Onsager's lower bound for Th⁴¹⁺

Th⁴¹⁺ (indium-like thorium) has 49 electrons and a fixed nucleus, with H = Σᵢ(−½∇ᵢ² − 90/rᵢ) + W (continuum, nonrelativistic, atomic units), where W sums 1/rᵢⱼ over 1176 pairs. Bound its lowest energy E by replacing W with a one-electron potential.

Bounds are rounded outwards (lower ones down, upper ones up). Gaps and percentages come from the printed numbers.

The Hartree–Fock determinant [Kr] 4d¹⁰ 4f³ ⁴I° gives E ≤ −23361. Its repulsion, 5497, is a spherical Hartree energy of 5846 less X = 349 for exchange and self-interaction. Dropping W leaves hydrogenic shells with 2, 8, 18 and 21 electrons, so E ≥ −90²(2/2 + 8/8 + 18/18 + 21/32) ≥ −29616.

Smear each electron into a unit cloud ∝ exp(−|x − xᵢ|²/s²). By Newton's theorem two clouds repel by at most 1/rᵢⱼ, and the 49 clouds minus any screening charge σ have positive Coulomb energy, a square that we drop. If σ is a sum of Gaussians with charges q and radii a,

W ≥ Σᵢu(rᵢ) − D,  u(r) = Σq erf(r/√(a² + s²))/r − 1/(√(2π)s),  D = ΣΣqq′/√(π(a² + a′²)).

The electrons are now independent, so E is at least the sum of the 49 lowest levels of −½∇² − 90/r + u, less D. One Gaussian, with q = 42.6, a = 0.14 and s = 0.042, makes u = 42.6 erf(r/√0.021364)/r − 1/(0.042√(2π)) and D = 42.6²/(0.14√(2π)) ≤ 5171.32. Sturm counts bound the levels from below, per electron: 1s² −3732.52, 2s² −717.43, 2p⁶ −710.86, 3s² −224.96, 3p⁶ −216.55, 3d¹⁰ −197.42, 4s² −110.32, 4p⁶ −106.15, 4d¹⁰ −97.35, 4f³ −83.35, so E ≥ −18969.57 − 5171.32 ≥ −24141.

Mean radii run from 0.017 to 0.35, so let each electron take, at each r, the allowed s that makes u largest. Each row refits the parameters (the first four rows start from the later ones), and its gap is measured from −23361.

Gaussians in σ | total charge | allowed widths | E ≥ | gap | gap/X | seconds
1 | 42.6 | 0.042 | −24141 | 780 | 2.23 | 1
3 | 49.3 | 0.036 | −23944 | 583 | 1.67 | 1
4 | 49 | 0.022, 0.065 | −23778 | 417 | 1.19 | 1
4 | 49.28 | 0.019, 0.04, 0.093 | −23733 | 372 | 1.07 | 2
1 | 41.5 | all | −23989 | 628 | 1.80 | 0.7
2 | 47.4 | all | −23719 | 358 | 1.03 | 1
3 | 48.7 | all | −23694 | 333 | 0.954 | 3
4 | 48.9 | all | −23692 | 331 | 0.948 | 4

Of the first row's gap, more Gaussians alone remove 25%, free widths alone 19%, and both 58%.

With the single width 0.036, (q, a) = (5, 0.045), (16.3, 0.1), (28, 0.28) gives D ≤ 5526.41 and, per electron, the lower bounds 1s² −3683.62, 2s² −695.96, 2p⁶ −683.01, 3s² −222.93, 3p⁶ −214.11, 3d¹⁰ −194.42, 4s² −100.58, 4p⁶ −96.34, 4d¹⁰ −87.73, 4f³ −76.31, so E ≥ −18417.37 − 5526.41 ≥ −23944.

The last row's (q, a) = (1.6, 0.016), (5.4, 0.044), (16, 0.11), (25.9, 0.29) gives D ≤ 5677.12 (the unrounded sum of self-energies near 63.8, 264, 928, 923 and cross terms near 208, 260, 161, 823, 538, 1508). At a few radii, with one term for each Gaussian and the smeared electron's self-energy last, adding the terms as rounded:

r | best s | u(r) | screened charge 90 − ru
0.01 | 0.012 | 83 + 131 + 163 + 101 − 33 = 445 | 85.6
0.02 | 0.014 | 65 + 124 + 161 + 100 − 28 = 422 | 81.6
0.05 | 0.023 | 31.6 + 91.3 + 150.7 + 99.5 − 17.3 = 355.8 | 72.2
0.1 | 0.037 | 16.0 + 53.2 + 124.3 + 96.2 − 10.8 = 278.9 | 62.1
0.2 | 0.065 | 8.0 + 27.0 + 77.9 + 85.3 − 6.1 = 192.1 | 51.6
0.5 | 0.17 | 3.20 + 10.80 + 31.98 + 49.97 − 2.35 = 93.60 | 43.2
1 | 0.41 | 1.60 + 5.40 + 15.99 + 25.77 − 0.97 = 47.79 | 42.2

Its lowest levels, beside those of the bare nucleus:

subshell | electrons | −90²/2n² | level ≥ | running sum
1s | 2 | −4050 | −3620.84 | −7241.68
2s | 2 | −1013 | −683.58 | −8608.84
2p | 6 | −1013 | −664.80 | −12597.64
3s | 2 | −450 | −219.63 | −13036.90
3p | 6 | −450 | −210.33 | −14298.88
3d | 10 | −450 | −192.61 | −16224.98
4s | 2 | −253 | −95.59 | −16416.16
4p | 6 | −253 | −91.26 | −16963.72
4d | 10 | −253 | −83.21 | −17795.82
4f | 3 | −253 | −72.75 | −18014.07

So E ≥ −18014.07 − 5677.12 ≥ −23692, and the gap of 331 is 1.4% of the upper bound's size and 6.0% of the repulsion. Deleting each Gaussian in turn, without refitting, costs 62, 307, 1085 and 978.

Evaluating each step in the determinant splits the gap (uncertified):

source | first row | last row
smearing | 348.5 | 145.6
square: clouds about their spherical mean | 239.2 | 181.8
square: that mean minus σ | 171.7 | 0.3
the rest: orbital relaxation, mesh and rounding | 20.6 | 3.3

The hole energy, u minus the potential of σ, stands in for exchange. Per electron:

orbital | ⟨r⟩ | s there | exchange | hole energy | ratio
1s | 0.017 | 0.013 | −31.7 | −48.1 | 1.5
2s | 0.070 | 0.029 | −13.2 | −22.9 | 1.7
2p | 0.059 | 0.025 | −13.2 | −25.5 | 1.9
3s | 0.17 | 0.056 | −6.58 | −12.0 | 1.8
3p | 0.17 | 0.056 | −6.44 | −12.7 | 2.0
3d | 0.14 | 0.047 | −6.31 | −13.5 | 2.1
4s | 0.35 | 0.11 | −3.46 | −6.41 | 1.9
4p | 0.35 | 0.11 | −3.29 | −6.55 | 2.0
4d | 0.34 | 0.11 | −2.94 | −6.64 | 2.3
4f | 0.31 | 0.097 | −3.02 | −6.69 | 2.2

Summed over the determinant's electrons, hole energies overshoot exchange by 33, 93, 120 and 73 in shells n = 1, 2, 3 and 4. The gap is 4.7 times the 4f orbital's binding energy, 70.5, far too coarse for ionization energies.